Completing the square for LiHeH⁵⁺ as a bent triatomic

Nuclei 1–3, of charges 3, 2, 1, are fixed in the xy plane with R₁₂ = 1.2, R₂₃ = 1.2 and an angle of 75° at 2, which the x axis bisects. An electron in ℝ³, at distances r₁, r₂, r₃ from them, has H = −½Δ − 3/r₁ − 2/r₂ − 1/r₃ in atomic units. We bound its ground energy E from below by an inequality that holds point by point.

Bounds are rounded outwards (lower ones down, upper ones up), and the proved floor on W also leaves a small margin. Gaps, and the percentages of them closed, come from the printed numbers.

For any real vector field F, ‖∇ψ + Fψ‖² ≥ 0 shows that E is at least the infimum of W = V + ½div F − ½|F|², V being H's potential. With unit vectors uᵢ pointing away from the nuclei, div uᵢ = 2/rᵢ. So F = 3u₁ + 2u₂ + u₃ cancels V exactly, but reaches |F| = 6 far away and proves only E ≥ −18.

The point group is Cs, and no two sites are equivalent. The distances are
site | to 1 | to 2 | to 3
1 | 0 | 1.2 | 1.46
2 | 1.2 | 0 | 1.2
3 | 1.46 | 1.2 | 0

Keep those cusps but let F = Σ fᵢuᵢ weaken with tᵢ = rᵢ/(rᵢ + 1). Then V + ½div F = Σ [(fᵢ − Zᵢ)/rᵢ + ½uᵢ·∇fᵢ], Zᵢ being the charges. Tuning the coefficients, and then searching among round ones nearby, gives
f₁ = 3 − 4.5t₁ − 2.5t₁² + 6t₁t₂ + 3t₁t₃,
f₂ = 2 − 3t₂ − 2.5t₂² + 1.5t₂t₁ + 2t₂t₃,
f₃ = 1 − t₃ − 0.5t₃² − t₃t₁.
Far away every t is 1, so Σ fᵢ = 5 + 0 + (−1.5) = 3.5 and W = −6.125. At some nearer points, in floating point, with W from the two rounded columns before it:
point | all tᵢ | all fᵢ | V + ½div F | ½F² | W
centroid | 0.44 0.39 0.44 | 2.14 1.06 0.26 | −5.267 | 1.483 | −6.750
midway 1–2 | 0.38 0.38 0.54 | 2.42 1.14 0.10 | −5.000 | 0.786 | −5.786
midway 2–3 | 0.54 0.38 0.38 | 1.65 1.11 0.35 | −5.163 | 1.948 | −7.111
midway 1–3 | 0.42 0.49 0.42 | 2.42 0.66 0.31 | −4.508 | 2.455 | −6.963
1 beyond 1, seen from the centroid | 0.50 0.68 0.71 | 3.23 0.27 −0.31 | −1.240 | 5.095 | −6.335
At a nucleus W stays finite, but can depend on the direction of approach: −6.29 ± 1.27 at 1, −7.39 ± 0.24 at 2 and −7.21 ± 0.42 at 3. The lowest value that a search finds is −7.635, at the distances 0.11, 1.3, 1.6 from the nuclei. Points prove nothing between them, so interval arithmetic covers space, up to symmetry, with about 20000 boxes, and proves W ≥ −7.65 in all of them and beyond. Hence E ≥ −7.65.

W is concave in the coefficients, so tuning them is a convex problem. The proved floors below come from unrounded coefficients, tuned with a penalty on their size and a margin far away to spare boxes; the last column is the optimum without those, on sample points and uncertified. If ten million boxes give no proof, the penalty is raised, and the table counts only the last try. Gaps are measured from the top of −6.995 ≤ E ≤ −6.960, which 13 Sturmian shells give in 1.8 s.
terms in fᵢ | coefficients | E ≥ | gap/(−E) | boxes | time | optimum
tᵢ | 3 | −12.6 | 81% | 2000 | 0.2 s | −12.5
up to tᵢ² | 6 | −9.71 | 40% | 7000 | 0.2 s | −9.56
up to tᵢ⁴ | 12 | −7.85 | 13% | 80000 | 0.4 s | −7.83
up to tᵢ², tᵢtⱼ | 12 | −7.5 | 7.8% | 40000 | 0.7 s | −7.46
up to tᵢ³, tᵢtⱼ | 15 | −7.31 | 5.0% | 70000 | 1.1 s | −7.29
up to tᵢ⁴, tᵢtⱼ, tᵢ²tⱼ, tᵢtⱼ² | 30 | −7.04 | 1.1% | 2000000 | 3.5 s | −7.037

From the optimum −9.56, two more powers of tᵢ close 67% of the gap, and the products tᵢtⱼ instead close 81%. Leaving out one product lowers the optimum −7.46 to −8.13 for t₁t₂ (1.2 apart), but widens the fourth row's optimal gap by under a fifth for t₁t₃ (1.46 apart) or t₂t₃ (1.2 apart).